Where Temple's bound loses for ¹A₁g, ³A₁g and ³Eu in BeH₄⁶⁺ (centred square, R = 2.5 bohr)

Two electrons move in the continuum around fixed nuclei: H(1), H(2), H(3) and H(4) go round a square, at a distance R from Be at its centre, where R = 2.5. In atomic units Ĥ = h₁ + h₂ + 1/r₁₂, with h = −∇²/2 − 4/r_Be − 1/r_H(1) − 1/r_H(2) − 1/r_H(3) − 1/r_H(4). Energies omit the nuclear repulsion, 4·4/2.5 + 4·1/3.536 + 2·1/5 ≈ 7.931. The point group is D4h, with Be at (0, 0, 0) and H(1) at (2.50, 0, 0) and the others placed by symmetry. In each of the sectors ¹A₁g (totally symmetric), ³A₁g and ³Eu (transforming like x), the levels are E₀ ≤ E₁ ≤ …, with each multiplet counted once. How is a trial function's residual spread over kinetic energy, and what does weighting it gain?

Bounds are rounded outwards (lower ones and ρ down, upper ones up), and gaps and percentages come from the printed numbers. Gaps, w and w·m are rounded up, and shares of ‖r‖² down.

Certified lower bounds on the levels of h include −9.602 (1a₁g), −3.658 (1eu), −3.626 (2a₁g), −2.537 (2eu), −2.532 (3a₁g), −2.117 (4a₁g) and −1.921 (3eu). Their sums bound the levels of Ĥ, as the repulsion is positive. Bazley's projection, 1/r₁₂ ≥ (Q r₁₂ Q)⁻¹ with Q spanned by the pairs of 42 orbitals, restores part of it:

sector | some low configurations without repulsion | Bazley's E₀ ≥ | Bazley's E₁ ≥
¹A₁g | (1a₁g)² −19.204, 1a₁g 2a₁g −13.228, 1a₁g 3a₁g −12.134 | −17.061 | −12.460
³A₁g | 1a₁g 2a₁g −13.228, 1a₁g 3a₁g −12.134, 1a₁g 4a₁g −11.719 | −12.540 | −11.632
³Eu | 1a₁g 1eu −13.260, 1a₁g 2eu −12.139, 1a₁g 3eu −11.523 | −12.469 | −11.606

For a normalized ψ of K symmetrized correlated Gaussians, λ = ⟨Ĥ⟩ is an upper bound and r = (Ĥ − λ)ψ is the residual. If λ < ρ ≤ E₁, then (Ĥ − E₀)(Ĥ − ρ) ≥ 0, which gives Temple's E₀ ≥ λ − ‖r‖²/(ρ − λ). Even with half its kinetic energy, h is certified to stay above −21. So with T the electrons' kinetic energy and any s > 0, Ĥ + c ≥ (T + s)/2 for c = 42 + s/2. Dividing the product by Ĥ + c discounts the residual's short wavelengths, and gives the weighted bound E₀ ≥ λ − μ(ρ + c)/(ρ − λ) for a certified μ ≥ 2⟨r|(T + s)⁻¹|r⟩. Both norms are rounded up far enough to cover the rounding of λ.

Both norms come from m(t) = ⟨r|exp(−tT)|r⟩, in which kinetic energies above about 1/t are damped: ‖r‖² = m(0), and μ must be at least 2∫exp(−st)m(t)dt over t > 0. That integrand is convex, so trapezoids overestimate it, and any μ ≥ Σ w·m will do. The weight w is exp(−st) times the lengths of the intervals beside t, with 2/s for the unbounded one. Each sector's first table has m for several bases, and that sum for the largest, all rounded up. Its second compares some smaller bases' gaps with their error, estimated by the height δ of their λ above the best one.

¹A₁g has ρ = −12.46, s = 10 and c = 47:

t | m, K = 8 | m, K = 32 | m, K = 128 | w | w·m
0 | 39.4 | 4.80 | 0.908 | 5.00×10⁻⁸ | 4.54×10⁻⁸
5×10⁻⁸ | not computed | not computed | 0.181 | 2.00×10⁻⁷ | 3.62×10⁻⁸
2×10⁻⁷ | not computed | not computed | 0.0354 | 9.50×10⁻⁷ | 3.37×10⁻⁸
1×10⁻⁶ | not computed | 1.33 | 0.00393 | 4.80×10⁻⁶ | 1.89×10⁻⁸
5×10⁻⁶ | not computed | 0.338 | 0.000551 | 1.90×10⁻⁵ | 1.05×10⁻⁸
2×10⁻⁵ | 21.4 | 0.106 | 0.000200 | 9.50×10⁻⁵ | 1.90×10⁻⁸
0.0001 | 9.23 | 0.0269 | 7.36×10⁻⁵ | 0.000480 | 3.54×10⁻⁸
0.0005 | 2.08 | 0.00712 | 2.44×10⁻⁵ | 0.00190 | 4.64×10⁻⁸
0.002 | 0.607 | 0.00166 | 7.59×10⁻⁶ | 0.00932 | 7.08×10⁻⁸
0.01 | 0.0978 | 0.000286 | 1.22×10⁻⁶ | 0.0435 | 5.31×10⁻⁸
0.05 | 0.0136 | 5.10×10⁻⁵ | 9.48×10⁻⁸ | 0.116 | 1.10×10⁻⁸
0.2 | 0.00223 | 1.13×10⁻⁵ | 1.08×10⁻⁸ | 0.0474 | 5.12×10⁻¹⁰

The sum is at most 3.81×10⁻⁷. With μ = 3.81×10⁻⁷ and λ = −16.85570093 the gap is 3.81×10⁻⁷·34.54/4.39570093 ≤ 0.00000300, against Temple's 0.908/4.39570093 ≤ 0.207. So E₀ ∈ [−16.85570393, −16.85570093].

K | λ | δ | ‖r‖² | μ | Temple gap/δ | weighted gap/δ
1 | −15.454 | 1.40 | 135 | 2.50 | 32 | 21
2 | −16.518 | 0.338 | 119 | 0.709 | 87 | 18
4 | −16.779 | 0.0767 | 74.9 | 0.175 | 226 | 18
32 | −16.855667 | 3.39×10⁻⁵ | 4.80 | 8.86×10⁻⁵ | 32212 | 21

³A₁g has ρ = −11.632, s = 10 and c = 47:

t | m, K = 8 | m, K = 32 | m, K = 128 | w | w·m
0 | 23.8 | 5.34 | 1.13 | 2.00×10⁻⁷ | 2.26×10⁻⁷
2×10⁻⁷ | not computed | not computed | 0.218 | 1.00×10⁻⁶ | 2.18×10⁻⁷
1×10⁻⁶ | not computed | not computed | 0.0311 | 4.80×10⁻⁶ | 1.50×10⁻⁷
5×10⁻⁶ | not computed | 1.05 | 0.00557 | 1.90×10⁻⁵ | 1.06×10⁻⁷
2×10⁻⁵ | not computed | 0.331 | 0.00192 | 9.50×10⁻⁵ | 1.83×10⁻⁷
0.0001 | 5.10 | 0.116 | 0.000538 | 0.000480 | 2.59×10⁻⁷
0.0005 | 1.19 | 0.0324 | 0.000163 | 0.00190 | 3.10×10⁻⁷
0.002 | 0.499 | 0.0110 | 5.05×10⁻⁵ | 0.00932 | 4.71×10⁻⁷
0.01 | 0.126 | 0.00225 | 1.15×10⁻⁵ | 0.0435 | 5.01×10⁻⁷
0.05 | 0.0288 | 0.000412 | 2.44×10⁻⁶ | 0.116 | 2.84×10⁻⁷
0.2 | 0.00618 | 7.17×10⁻⁵ | 4.59×10⁻⁷ | 0.0474 | 2.18×10⁻⁸

The sum is at most 2.73×10⁻⁶. With μ = 2.73×10⁻⁶ and λ = −12.532111 the gap is 2.73×10⁻⁶·35.368/0.900111 ≤ 0.000108, against Temple's 1.13/0.900111 ≤ 1.26. So E₀ ∈ [−12.532219, −12.532111].

K | λ | δ | ‖r‖² | μ | Temple gap/δ | weighted gap/δ
2 | −12.283 | 0.249 | 77.6 | 0.500 | 479 | 109
4 | −12.488 | 0.0441 | 36.0 | 0.0484 | 954 | 45
8 | −12.518 | 0.0141 | 23.8 | 0.0209 | 1905 | 59

³Eu has ρ = −11.606, s = 10 and c = 47:

t | m, K = 8 | m, K = 32 | m, K = 128 | w | w·m
0 | 27.0 | 6.05 | 1.27 | 1.00×10⁻⁶ | 1.27×10⁻⁶
1×10⁻⁶ | not computed | not computed | 0.0827 | 5.00×10⁻⁶ | 4.14×10⁻⁷
5×10⁻⁶ | not computed | not computed | 0.0218 | 1.90×10⁻⁵ | 4.15×10⁻⁷
2×10⁻⁵ | not computed | 0.661 | 0.00735 | 9.50×10⁻⁵ | 6.99×10⁻⁷
0.0001 | 8.28 | 0.229 | 0.00207 | 0.000480 | 9.94×10⁻⁷
0.0005 | 2.33 | 0.0621 | 0.000681 | 0.00190 | 1.30×10⁻⁶
0.002 | 0.903 | 0.0192 | 0.000248 | 0.00932 | 2.32×10⁻⁶
0.01 | 0.256 | 0.00469 | 5.57×10⁻⁵ | 0.0435 | 2.43×10⁻⁶
0.05 | 0.0531 | 0.000933 | 8.49×10⁻⁶ | 0.116 | 9.85×10⁻⁷
0.2 | 0.00874 | 0.000186 | 1.01×10⁻⁶ | 0.0474 | 4.79×10⁻⁸

The sum is at most 1.09×10⁻⁵. With μ = 1.09×10⁻⁵ and λ = −12.459171 the gap is 1.09×10⁻⁵·35.394/0.853171 ≤ 0.000453, against Temple's 1.27/0.853171 ≤ 1.49. So E₀ ∈ [−12.459624, −12.459171].

K | λ | δ | ‖r‖² | μ | Temple gap/δ | weighted gap/δ
2 | −12.116 | 0.343 | 72.6 | 0.536 | 415 | 108
4 | −12.359 | 0.100 | 52.2 | 0.159 | 693 | 75
8 | −12.434 | 0.0252 | 27.0 | 0.0373 | 1294 | 63

At most 2.72 m(t) of ‖r‖² can lie at kinetic energies T < 1/t, so the rest lies higher. That share is shown for the largest basis, using a lower bound on its ‖r‖². The table also gives the factors by which the error and the two norms fall as K grows, and the enclosure's width relative to the ionization energy (the ion's ground energy, from a separate trial function, less this level's upper bound: −9.600 + 16.855 = 7.255 for ¹A₁g, −9.600 + 12.532 = 2.932 for ³A₁g, −9.600 + 12.459 = 2.859 for ³Eu).

sector | share of ‖r‖² | K | δ falls by | μ by | ‖r‖² by | width | seconds for the largest basis
¹A₁g | 1 − 2.72·0.0354/0.901 ≥ 89% at T > 5000000 | 2 → 32 | 9971 | 8002 | 25 | 0.000041% | 130
³A₁g | 1 − 2.72·0.0311/1.12 ≥ 92% at T > 1000000 | 2 → 8 | 18 | 24 | 3.3 | 0.0037% | 110
³Eu | 1 − 2.72·0.0827/1.26 ≥ 82% at T > 1000000 | 2 → 8 | 14 | 14 | 2.7 | 0.016% | 60